Stretching zero-point energy of 1-bromo-1-chloro-1,2,2,2-tetrafluoroethane

Consider the 7 bonds of 1-bromo-1-chloro-1,2,2,2-tetrafluoroethane (SMILES FC(F)(F)C(F)(Cl)Br), leaving out all other motion: 1 is C–Br (1.958 Å, a = 1.59 Å⁻¹); 2 is C–C (1.559 Å, a = 1.79 Å⁻¹); 3 is C–F (1.329 Å, a = 2.12 Å⁻¹); 4 is C–F (1.332 Å, a = 2.12 Å⁻¹); 5 is C–F (1.333 Å, a = 2.12 Å⁻¹); 6 is C–F (1.340 Å, a = 2.13 Å⁻¹); 7 is C–Cl (1.775 Å, a = 1.73 Å⁻¹). With Δrᵢ a bond's extension and aᵢ its Morse parameter, let xᵢ = aᵢΔrᵢ ∈ ℝ, pᵢ = −i∂/∂xᵢ and yᵢ = 1 − exp(−xᵢ). Wilson's kinetic matrix and B3LYP/def2-SVP force constants, rounded and without couplings under 0.4%, give symmetric matrices g and f. In cm⁻¹, H = p·gp + y·fy, with

p·gp = 4.09p₁² + 9p₂² + 10.3(p₃² + p₄² + p₅²) + 10.4p₆² + 5.65p₇² − 2.7p₁p₂ − 3.1p₁p₆ − 2.8p₁p₇ − 3.8p₂p₃ − 3.6(p₂p₄ + p₂p₅) − 3.2p₂p₆ − 3p₂p₇ − 4.1(p₃p₄ + p₃p₅) − 4p₄p₅ − 3.5p₆p₇,
y·fy = 25200y₁² + 32400y₂² + 37900y₃² + 37200y₄² + 36900y₅² + 34900y₆² + 27300y₇² + 3100y₁y₂ + 710y₁y₃ + 630y₁y₄ + 480y₁y₅ + 7900y₁y₆ + 7300y₁y₇ + 4400y₂y₃ + 4300(y₂y₄ + y₂y₅) + 3900y₂y₆ + 3200y₂y₇ + 9400(y₃y₄ + y₃y₅) + 560y₃y₆ + 720y₃y₇ + 9500y₄y₅ + 730(y₄y₆ + y₅y₆) + 550y₄y₇ + 610y₅y₇ + 8500y₆y₇.

Bound its lowest eigenvalue E. All claims are about this model, not about experiment.

Bounds, including any figure marked "at least", are rounded outwards (lower ones down, upper ones up); within lower bounds, ε and d·η/2 are rounded up. The percentages below come from the printed numbers.

Uncoupled, each bond would be a Morse oscillator with energy √(gᵢᵢfᵢᵢ) − gᵢᵢ/4, in all 320.020 + 537.750 + 622.221 + 616.424 + 613.923 + 599.862 + 391.328 = 3701.528. Since |2gᵢⱼpᵢpⱼ| ≤ ε(gᵢᵢpᵢ² + gⱼⱼpⱼ²) for ε = |gᵢⱼ|/√(gᵢᵢgⱼⱼ), and likewise for f, paying for the cross terms leaves the shares (0.247, −0.172, 0.402, 0.418, 0.418, 0.367, 0.268) of the gᵢᵢ and (0.64, 0.645, 0.653, 0.652, 0.653, 0.64, 0.637) of the fᵢᵢ. With a share that is negative, this way of separating the bonds gives no useful bound.

Completing a square with any vector field F(x) gives p·gp ≥ div F − F·g⁻¹F. Take F = N(y − η) for a matrix N with diagonal d, so that div F = Σdᵢ(1 − yᵢ), and put η = f⁻¹d/2. What remains is a quadratic form, and

E ≥ tr N − d·η/2 whenever f − Nᵀg⁻¹N ⪰ 0.

For N = diag(152, 217.4, 426.7, 428.4, 426.3, 390.1, 204.8) that matrix has the pivots 16500, 22900, 14300, 12600, 10700, 6570, 74.4, and E ≥ 2245.7 − 4.38. The choice N = √(gf) makes the matrix vanish. Its trace is half the sum of the harmonic frequencies 465.1, 759.5, 887.0, 1164.4, 1252.7, 1260.8, 1277.3, which before their rounding is at least 3533.40. It has d = (289.49, 505.17, 600.45, 595.22, 592.63, 585.58, 364.87) and η = (0.00342, 0.00578, 0.00597, 0.00601, 0.00603, 0.00695, 0.00460), whose unrounded values give d·η/2 ≤ 10.20.

From above, take the product of exp(−bᵢ(1 − mᵢ)xᵢ + bᵢyᵢ), with b = (78.49, 60, 60.66, 60.1, 59.85, 57.93, 69.51) and means ⟨y⟩ = m = (0.00393, 0.00622, 0.00619, 0.00624, 0.00626, 0.00705, 0.00499). Its energy is 1847.05 (kinetic) + 1847.07 (variances) + 11.20 (m·fm). Ritz's method multiplies it by polynomials in y. Each distance below is to the best opposite bound, 3523.20 or 3524.06, relative to the anharmonic correction 10.20.

method | bound | distance | time
N diagonal | ≥ 2241.32 | 12600% | 40 ms
N on bonds that meet (31 entries) | ≥ 3500.0 | 236% | 60 ms
N full (49 entries) | ≥ 3523.20 | 8.4% | 30 ms
degree 0 (1 function) | ≤ 3705.4 | 1790% | 50 ms
degree 2 (36 functions) | ≤ 3554.3 | 305% | 60 ms
degree 4 (330 functions) | ≤ 3529.8 | 65% | 80 ms
degree 6 (1716 functions) | ≤ 3525.1 | 19% | 200 ms
degree 8 (6435 functions) | ≤ 3524.06 | 8.4% | 600 ms

So 3523.20 ≤ E ≤ 3524.06 for 1-bromo-1-chloro-1,2,2,2-tetrafluoroethane, and the uncoupled value is too high by at least 170.

Forcing some entries of N to zero, and maximizing its trace again, shows what the 5 kinds of pair with the largest |NᵢⱼNⱼᵢ| are worth; the loss is the fall in the lower bound. Couplings are relative to the geometric mean of the diagonal, and the correlation of the y's is the Ritz state's.

pairs | bonds | in g | in f | correlation | loss
(2,3) | C–C, C–F | −0.197 | 0.063 | −0.132 | 89
(2,7) | C–C, C–Cl | −0.210 | 0.054 | −0.140 | 86
(2,4) | C–C, C–F | −0.187 | 0.062 | −0.127 | 84
(2,5) | C–C, C–F | −0.187 | 0.062 | −0.127 | 83
(1,2) | C–Br, C–C | −0.223 | 0.054 | −0.150 | 88

Gaps and ratios use the printed bounds unless stated. Intermediate decimals and uncertified values are each rounded from full precision. The final lower bound is that of the full N, kept to eight decimals.